Moment hierarchy for the spin-1/2 Heisenberg model on the trellis lattice, J = (1, 1, 1)

Spins 1/2 sit on the infinite trellis lattice (3³.4²). Its 2D cell has two sites (A1, A2), and A1(1,0) is A1 shifted by (1,0) cells. Each cell's five bonds form three symmetry classes:
class 1, J₁ = 1: A1–A1(1,0), A2–A2(1,0) (making chains)
class 2, J₂ = 1: A1–A2, A1–A2(1,0) (making chains)
class 3, J₃ = 1: A1–A2(0,1) (making dimers)
H = Σ J Sᵢ·Sⱼ counts each bond once, with ħ = 1. Bound the ground-state energy per site, e.

Bounds and proved ranges are rounded outwards (lower ends down, upper ends up). Gaps and percentages come from the printed numbers.

Let c₁, c₂, c₃ be the means of ⟨S·S⟩ over each class. Then e = c₁ + c₂ + 0.5 c₃. Squares give a first bound. Their four-spin terms cancel by S×S = iS, and an unbonded pair is given its extreme S·S.
Let S be A1's spin, and L₁ the sum over A1(1,0), A1(−1,0), L₂ the sum over A2, A2(1,0) and L₃ the spin of A2(0,1). For U = −2.8 S − 0.5 L₁ − 0.4 L₂ − 0.5 L₃ + iS×(0.9 L₁ + 0.8 L₂ + L₃) and V = 1.4 + S·(0.9 L₁ + 0.8 L₂ + L₃),
  0 ≤ U†·U + V² = 7.84 + 8.65 S·L₁ + 7.68 S·L₂ + 9.2 S·L₃ + 0.8575 L₁² + 1.48 L₁·L₂ + 1.85 L₁·L₃ + 0.64 L₂² + 1.6 L₂·L₃ + L₃².
On average S·L₁ = 2c₁, S·L₂ = 2c₂, S·L₃ = c₃, L₁² ≤ 2, L₁·L₂ ≤ 0.5 + 2c₂, L₁·L₃ ≤ 0.5, L₂² = 1.5 + 2c₁, L₂·L₃ ≤ 0.5 and L₃² = 0.75, so 18.58 c₁ + 18.32 c₂ + 9.2 c₃ ≥ −13.73.
Multiplying by 5/92 gives e ≥ −0.7462 + R, with the remainder R = −0.00979 c₁ + 0.00435 c₂ (rounded away from zero). Since c₁ ≤ 1/4 and c₂ ≥ −3/4, R ≥ −0.00571. So e ≥ −0.7520.

Any state bounds e from above. These repeat a unit along the given cell vectors, perhaps with commuting or disjoint gates on top, so that interval arithmetic can evaluate them on the infinite lattice.
optimized unit | repeated by | e ≤
ten unentangled spins | (3,−1) (2,1) | −0.4045
ten spins with 25 commuting gates exp(−iθSᶻSᶻ), one a bond, in local axes | (3,−1) (2,1) | −0.5406
one 16-site cluster | (4,0) (1,−2) | −0.5289
one 14-site cluster joined by two 4-site and one 3-site gate | (3,−1) (1,2) | −0.5741

The matrix ⟨P†Q⟩ over any list of operators is positive semidefinite in every state. A ground state averaged over symmetries keeps its energy, so entries can be equated under translations and 4 point operations, and many vanish or coincide by spin symmetries and time reversal. Optimizing over the remaining entries, or moments, is a semidefinite program, whose dual certificate is verified in interval arithmetic. The list is centred on A1, with 1 included, and reach is the sum of an operator's sites' distances from the centre, in bonds. For example, with A1, A1(1,0), A2 as sites 0 to 2, the matrix's real part, summed over components, includes
P \ Q | S₀ | S₁ | S₂ | iS₀×S₁ | iS₀×S₂
S₀ | 3/4 | c₁ | c₂ | −c₁ | −c₂
S₁ | c₁ | 3/4 | ⟨S₁·S₂⟩ | c₁ | 0
S₂ | c₂ | ⟨S₁·S₂⟩ | 3/4 | 0 | c₂
iS₀×S₁ | −c₁ | c₁ | 0 | 3/8 − (1/2)c₁ | (1/2)⟨S₁·S₂⟩
iS₀×S₂ | −c₂ | 0 | c₂ | (1/2)⟨S₁·S₂⟩ | 3/8 − (1/2)c₂

rung | operators added (how many) | moments | e ≥ | relative gap to −0.5741 | uncertified c₁, c₂, c₃ | seconds
1 | Sᵢ to reach 1 (6) | 7 | −1.2188 | 112% | −0.66, −0.19, −0.75 | <0.1
2 | Sᵢ to reach 4 (51) | 74 | −1.2188 | 112% | −0.66, −0.19, −0.75 | <0.1
3 | Sᵢ·Sⱼ on bonds to reach 4 (28) | 138 | −0.8635 | 50% | −0.43, −0.16, −0.55 | <0.1
4 | Sᵢ×Sⱼ on bonds to reach 5 (52) | 392 | −0.6499 | 13% | −0.33, −0.12, −0.40 | 0.2
5 | rank-2 SᵢSⱼ on bonds to reach 4 (28) | 392 | −0.6499 | 13% | −0.33, −0.12, −0.40 | 0.2
6 | products of spins two steps apart to reach 3 (87) | 1026 | −0.6429 | 12% | −0.33, −0.11, −0.40 | 0.7
7 | three-spin products to reach 2 (40) | 1357 | −0.6375 | 11% | −0.33, −0.10, −0.42 | 1
8 | Sᵢ to reach 6 (106); Sᵢ·Sⱼ on bonds to reach 5 (52); Sᵢ×Sⱼ on bonds to reach 6 (61); rank-2 SᵢSⱼ on bonds to reach 5 (52); products of spins two steps apart to reach 4 (186); three-spin products to reach 5 (240) | 6977 | −0.6281 | 9.4% | −0.33, −0.09, −0.41 | 95
Rank 2 is the symmetric traceless part of the tensor product, and pairs two steps apart get all three products. Three-spin products live on connected triples, as Sᵢ(Sⱼ·Sₖ) and Sᵢ·(Sⱼ×Sₖ). The levels of a three-arm star require 2c₁ + c₃ ≥ −1.25, but rungs 1, 2 and 3 have −2.07, −2.07 and −1.41. Rung 4 has −1.06.

Starting from rung 7's −0.6375, each group of operators is either dropped or extended by one shell, and the extensions' gains were used to choose rung 8:
operators | e ≥ if dropped | next reach (how many) | moments | e ≥ if extended
Sᵢ | −0.6534 | 5 (76) | 1698 | −0.6367
Sᵢ·Sⱼ on bonds | −0.6376 | 5 (52) | 1506 | −0.6373
Sᵢ×Sⱼ on bonds | −0.6529 | 6 (61) | 1468 | −0.6372
rank-2 SᵢSⱼ on bonds | −0.6375 | 5 (52) | 1506 | −0.6375
products of spins two steps apart | −0.6416 | 4 (186) | 2115 | −0.6360
three-spin products | −0.6429 | 3 (104) | 1647 | −0.6331
Dropping Sᵢ costs most, 0.0159 or 25% of that rung's gap. Of the extensions that were run, that of three-spin products gains most, 0.0044 or 6.9% of that rung's gap. Adding Sᵢ·Sⱼ on bonds gained 0.3553 at first, but only 0.0001 of that is lost by dropping them now.

Rung 8 raises the −0.7520 worked out above to −0.6281, with a separate certificate that isn't printed. So −0.6281 ≤ e ≤ −0.5741, which is 0.1696 to 0.2236 below the unentangled state's −0.4045. Diagonalizing 20 sites with periods (5,0) (1,−2) gives an uncertified −0.6210. Minimizing and maximizing a mean under rung 7 and e ≤ −0.5741 bounds it too.
symmetry-averaged mean | rung 8, uncertified | best trial state | proved range
c₁ | −0.328 | −0.294 | −0.446 to −0.105
c₂ | −0.093 | −0.064 | −0.255 to 0.017
c₃ | −0.414 | −0.432 | −0.639 to −0.139
S·S on A1–A2(1,1) (2 steps) | 0.194 | not run | 0.020 to 0.246
S·S on A1–A2(−1,0) (2 steps) | 0.114 | not run | −0.087 to 0.238
S·S on A1–A2(2,1) (3 steps) | −0.119 | not run | −0.348 to 0.219
S·S on A1–A1(1,1) (3 steps) | −0.094 | not run | not run
S·S on A1–A1(2,1) (4 steps) | 0.128 | not run | not run

At other values of J₃, rung 7 and a state with commuting gates, its repeating unit and angles chosen afresh for each row, give these bounds, beside the rung's uncertified means:
J₃ | e ≥ | e ≤ | relative gap | c₁ | c₂ | c₃ | S·S on A1–A2(1,1)
0.25 | −0.5227 | −0.4355 | 20% | −0.39 | −0.12 | −0.18 | 0.14
0.5 | −0.5509 | −0.4641 | 19% | −0.37 | −0.11 | −0.27 | 0.17
0.75 | −0.5896 | −0.4990 | 18% | −0.35 | −0.11 | −0.35 | 0.19
1.25 | −0.6931 | −0.5892 | 18% | −0.30 | −0.10 | −0.47 | 0.19
1.5 | −0.7554 | −0.6450 | 17% | −0.27 | −0.09 | −0.52 | 0.19
2 | −0.8966 | −0.7780 | 15% | −0.22 | −0.07 | −0.60 | 0.16